A rotor, row by row in Fourier space

(a) A particle on a ring has H = (p − 1/4)² + V on 2π-periodic functions, with p = −i d/dθ and V = −6 cos θ + 4 cos 3θ. Enclose its lowest energy E₀.
(b) As in (a), with H = (p − 1/2)² + V.

Bounds are rounded outwards (lower ones down, upper ones up). Gaps and percentages come from the rounded numbers as printed.

(a) On e^(inθ), H has the diagonal dₙ = (n − 1/4)², with −3 at distance 1 and 2 at distance 3. For weights wₙ > 0, 2|ab| ≤ ta² + b²/t with t = wₘ/wₙ on each link shows that H ≥ E if (dₙ − E)wₙ ≥ Σ|Hₙₘ|wₘ, summed over m ≠ n, in every row. Start from w = 1 and raise the weights to the least integers that work.

For E = −13/2 the weights are 2, 4, 6, 8, 8, 5, 3, 2 at n = −3, …, 4:
  n = −3: (273/16)·2 = 273/8 ≥ 3(1 + 4) + 2(1 + 8) = 33
  n = −2: (185/16)·4 = 185/4 ≥ 3(2 + 6) + 2(1 + 8) = 42
  n = −1: (129/16)·6 = 387/8 ≥ 3(4 + 8) + 2(1 + 5) = 48
  n = 0: (105/16)·8 = 105/2 ≥ 3(6 + 8) + 2(2 + 3) = 52
  n = 1: (113/16)·8 = 113/2 ≥ 3(8 + 5) + 2(4 + 2) = 51
  n = 2: (153/16)·5 = 765/16 ≥ 3(8 + 3) + 2(6 + 1) = 47
  n = 3: (225/16)·3 = 675/16 ≥ 3(5 + 2) + 2(8 + 1) = 39
  n = 4: (329/16)·2 = 329/8 ≥ 3(3 + 1) + 2(8 + 1) = 30
Further out w = 1, the left side is at least 393/16 and the right at most 23. So E₀ ≥ −13/2 = −6.5.

For E = −73/12 the weights are 2, 5, 10, 19, 33, 43, 39, 26, 14, 7, 3, 2 at n = −5, …, 6:
  n = −5: (1615/48)·2 = 1615/24 ≥ 3(1 + 5) + 2(1 + 19) = 58
  n = −4: (1159/48)·5 = 5795/48 ≥ 3(2 + 10) + 2(1 + 33) = 104
  n = −3: (799/48)·10 = 3995/24 ≥ 3(5 + 19) + 2(1 + 43) = 160
  n = −2: (535/48)·19 = 10165/48 ≥ 3(10 + 33) + 2(2 + 39) = 211
  n = −1: (367/48)·33 = 4037/16 ≥ 3(19 + 43) + 2(5 + 26) = 248
  n = 0: (295/48)·43 = 12685/48 ≥ 3(33 + 39) + 2(10 + 14) = 264
  n = 1: (319/48)·39 = 4147/16 ≥ 3(43 + 26) + 2(19 + 7) = 259
  n = 2: (439/48)·26 = 5707/24 ≥ 3(39 + 14) + 2(33 + 3) = 231
  n = 3: (655/48)·14 = 4585/24 ≥ 3(26 + 7) + 2(43 + 2) = 189
  n = 4: (967/48)·7 = 6769/48 ≥ 3(14 + 3) + 2(39 + 1) = 131
  n = 5: (1375/48)·3 = 1375/16 ≥ 3(7 + 2) + 2(26 + 1) = 81
  n = 6: (1879/48)·2 = 1879/24 ≥ 3(3 + 1) + 2(14 + 1) = 42
Further out w = 1, the left side is at least 2167/48 and the right at most 31. So E₀ ≥ −73/12 > −6.084.

The amplitudes −1, −2, −1, 6, 14, 11, 2, −2, −2 from n = −4 give E₀ ≤ [289/16 + 169/4 + 81/16 + 225/4 + 49/4 + 1089/16 + 49/4 + 121/4 + 225/4 − 6(2 + 2 − 6 + 84 + 154 + 22 − 4 + 4) + 4(−6 − 28 − 11 + 12 − 28 − 22)]/(1 + 4 + 1 + 36 + 196 + 121 + 4 + 4 + 4) = −25269/5936 < −4.256.

So −6.084 ≤ E₀ ≤ −4.256, a gap of 60% of the zero-point energy (3.06). Numerically (uncertified) E₀ ≈ −4.2872. On the same scale the lower bounds −6.500 and −6.084 miss it by 72% and 59%, and the upper by 1.0%. Weights ignore the links' signs, and so can't pass about −5.970, the numerical level with every link made negative.

(b) On e^(inθ), H has the diagonal dₙ = (n − 1/2)², with −3 at distance 1 and 2 at distance 3.

For E = −13/2 the weights are 2, 3, 5, 7, 7, 5, 3, 2 at n = −3, …, 4, and by symmetry half the rows suffice:
  n = 1: (27/4)·7 = 189/4 ≥ 3(7 + 5) + 2(3 + 2) = 46
  n = 2: (35/4)·5 = 175/4 ≥ 3(7 + 3) + 2(5 + 1) = 42
  n = 3: (51/4)·3 = 153/4 ≥ 3(5 + 2) + 2(7 + 1) = 37
  n = 4: (75/4)·2 = 75/2 ≥ 3(3 + 1) + 2(7 + 1) = 28
Further out w = 1, the left side is at least 107/4 and the right at most 21. So E₀ ≥ −13/2 = −6.5.

For E = −73/12 the weights are 2, 4, 8, 14, 20, 20, 14, 8, 4, 2 at n = −4, …, 5, and by symmetry half the rows suffice:
  n = 1: (19/3)·20 = 380/3 ≥ 3(20 + 14) + 2(8 + 4) = 126
  n = 2: (25/3)·14 = 350/3 ≥ 3(20 + 8) + 2(14 + 2) = 116
  n = 3: (37/3)·8 = 296/3 ≥ 3(14 + 4) + 2(20 + 1) = 96
  n = 4: (55/3)·4 = 220/3 ≥ 3(8 + 2) + 2(20 + 1) = 72
  n = 5: (79/3)·2 = 158/3 ≥ 3(4 + 1) + 2(14 + 1) = 45
Further out w = 1, the left side is at least 109/3 and the right at most 27. So E₀ ≥ −73/12 > −6.09.

The amplitudes −1, −2, −2, 4, 13, 13, 4, −2, −2, −1 from n = −4 give E₀ ≤ [81/4 + 49 + 25 + 36 + 169/4 + 169/4 + 36 + 25 + 49 + 81/4 − 6(2 + 4 − 8 + 52 + 169 + 52 − 8 + 4 + 2) + 4(−4 − 26 − 26 + 16 − 26 − 26 − 4)]/(1 + 4 + 4 + 16 + 169 + 169 + 16 + 4 + 4 + 1) = −1653/388 < −4.26.

So −6.09 ≤ E₀ ≤ −4.26, a gap of 60% of the zero-point energy (3.06). Numerically (uncertified) E₀ ≈ −4.287. On the same scale the lower bounds −6.50 and −6.09 miss it by 72% and 59%, and the upper by 0.88%. Weights ignore the links' signs, and so can't pass about −5.97, the numerical level with every link made negative.